Seven spin-½ electrons on Haldane's sphere at 2l = 7 with Coulomb repulsion in the n = 1 level, total spin 1/2

N = 7 spin-½ electrons share the 8 orbitals of one Landau level on a sphere, a finite shell with l = 7/2. That is one flux quantum above the value 2l = N − 1 of the ferromagnetic ν = 1 state. With n_m the number of pairs of angular momentum 2l − m (spin triplets for odd m, singlets otherwise), and Haldane's pseudopotentials V_m as coefficients,
H = 0.8578 n₀ + 0.6127 n₁ + 0.7303 n₂ + 0.5236 n₃ + 0.4561 n₄ + 0.4213 n₅ + 0.4024 n₆ + 0.3939 n₇.
These are the rounded values for 1/r (in units of e²/εℓ) in the n = 1 Landau level, with r the chord in magnetic lengths ℓ and radius √(5/2). There is no neutralizing background. Bound the lowest energy E with total spin S = 1/2.

Bounds are rounded outwards (lower ones down, upper ones up), and the certificate's constant down. Gaps come from the printed numbers, and the shares of the excess are rounded to sum to 100%.

The 8 numbers n_m ≥ 0 sum to 21, of which S(S + 1)/2 + 3N(N − 2)/8 = 27/2 are triplets. Spread evenly over the pair states they give 12.589, the mean energy of all 2,352 states with S = S_z = 1/2. The best S = 1/2 vector in 313 occupation states (60 ms) gives E ≤ 11.661. Gaps to the upper bound are given as shares of the 0.928 gained below that mean.

Minimizing ⟨H⟩ over mean n_m, under conditions that every state obeys, bounds E from below. The rank-k density multipole has the square G_k = 7 + 2 Σ R_k(m) n_m ≥ 0, where the 6j symbol in R_k(m) = 8(−1)^m{7/2 7/2 7−m; 7/2 7/2 k} makes it a polynomial in x = (7 − m)(8 − m)/31.5 − 1: R₁ = x, R₂ = (63 x² + 2 x − 21)/40. The spin density gives G′_k = 21 + 2 (Σ_triplet − 3 Σ_singlet) R_k n_m ≥ 0.
With G₁ alone, the minimum 11.125 has n₁ = 607/48, n₅ = 41/48 and n₆ = 7.5, where R₁ ≈ 0.333, −0.810, −0.937 and G₁ = 0.
With G₁, …, G₃ alone, the minimum 11.129 has n₁ ≈ 10.79, n₄ ≈ 6.69, n₅ ≈ 2.71 and n₆ ≈ 0.815, where R₃ ≈ −0.515, 0.403, −0.048, −0.619 and G₁ = G₃ = 0.
With G₁, …, G₄ alone, the minimum 11.269 has n₀ ≈ 0.206, n₁ ≈ 9.69, n₃ ≈ 3.81, n₄ ≈ 4.20 and n₆ ≈ 3.09, where R₄ ≈ 0.071, −0.333, 0.111, −0.437, 0.365 and G₁ = G₃ = G₄ = 0.
Each row gives the bound, and the multipole that its minimum violates most (relative to its constant term), both from unrounded n_m.
conditions | E ≥ | gap | worst multipole | time
G_k, k ≤ 1 | 11.125 | 58% | G₃ = −15 | <1 ms
G_k, k ≤ 2 | 11.125 | 58% | G₃ = −15 | <1 ms
G_k, k ≤ 3 | 11.129 | 57% | G₄ = −7.3 | <1 ms
G_k, k ≤ 4 | 11.269 | 42% | G′₂ = −4.8 | <1 ms
all G_k, G′_k | 11.279 | 41% | all ≥ 0 | 2 ms
Onsager's choice, subtracting the potential's own multipole expansion, gives 11.066 (gap 64%).

A rounded certificate for the full linear program subtracts
0.1295 G₁ + 0.0232 G₃ + 0.0536 G₄ + 0.0022 G′₂ − 0.0578 (triplets − 27/2)
from H, leaving the constant −2.27060 and pair energies ≥ 0.64509. So E ≥ 21·0.64509 − 2.27060 ≥ 11.276. The best trial state's excess of 0.385 over that sits, by unrounded values, in G₄ (34%), n₂ (24%), n₅ (23%), G₃ (11%) and G′₂ (6%), with the other 2% in smaller terms. The unrounded certificate, which isn't printed, proves the stronger 11.279.

For cubic O, O†O + OO† has no three-body part, so it constrains the n_m too. Its positivity for O = a†a†a† (T1: 16 blocks up to 3×3, 20 ms) gives 11.515 (gap 16%). Adding O = a†a†a (T2: 21 blocks up to 8×8, 60 ms) gives 11.593 (gap 7.3%). In all, 11.593 ≤ E ≤ 11.661, with the lower bound from the run with T2, whose own certificate isn't printed.

The mean n_m at each optimum, and the structure factor from all the unrounded n_m (uncertified):
m | x | spread evenly | linear program | + T1, T2 | best trial
0 | 0.78 | 3.13 | 0.34 | 0.29 | 0.20
1 | 0.33 | 6.27 | 9.61 | 8.44 | 8.30
2 | −0.05 | 2.29 | 0 | 1.72 | 2.15
3 | −0.37 | 4.34 | 3.31 | 3.92 | 3.94
4 | −0.62 | 1.46 | 4.85 | 3.39 | 3.22
5 | −0.81 | 2.41 | 0 | 1.01 | 1.12
6 | −0.94 | 0.63 | 2.31 | 2.11 | 1.93
7 | −1.00 | 0.48 | 0.59 | 0.13 | 0.14
G_k/7 for k = 1, …, 7, linear program: 0, 0.58, 0, 0, 0.02, 1.28, 1.57.
+ T1, T2: 0.00, 0.31, 0.22, 0.29, 0.45, 0.87, 1.42.
Best trial: 0.01, 0.22, 0.25, 0.35, 0.52, 0.86, 1.36.

The same conditions, spin by spin:
S | E ≥ | E ≤
1/2 | 11.593 | 11.661
3/2 | 11.510 | 11.619
5/2 | 11.377 | 11.546
7/2 | 11.284 | 11.384
The ground state must have S = 5/2 or 7/2. A Zeeman term −B S_z forces S = 7/2 when B > 0.007.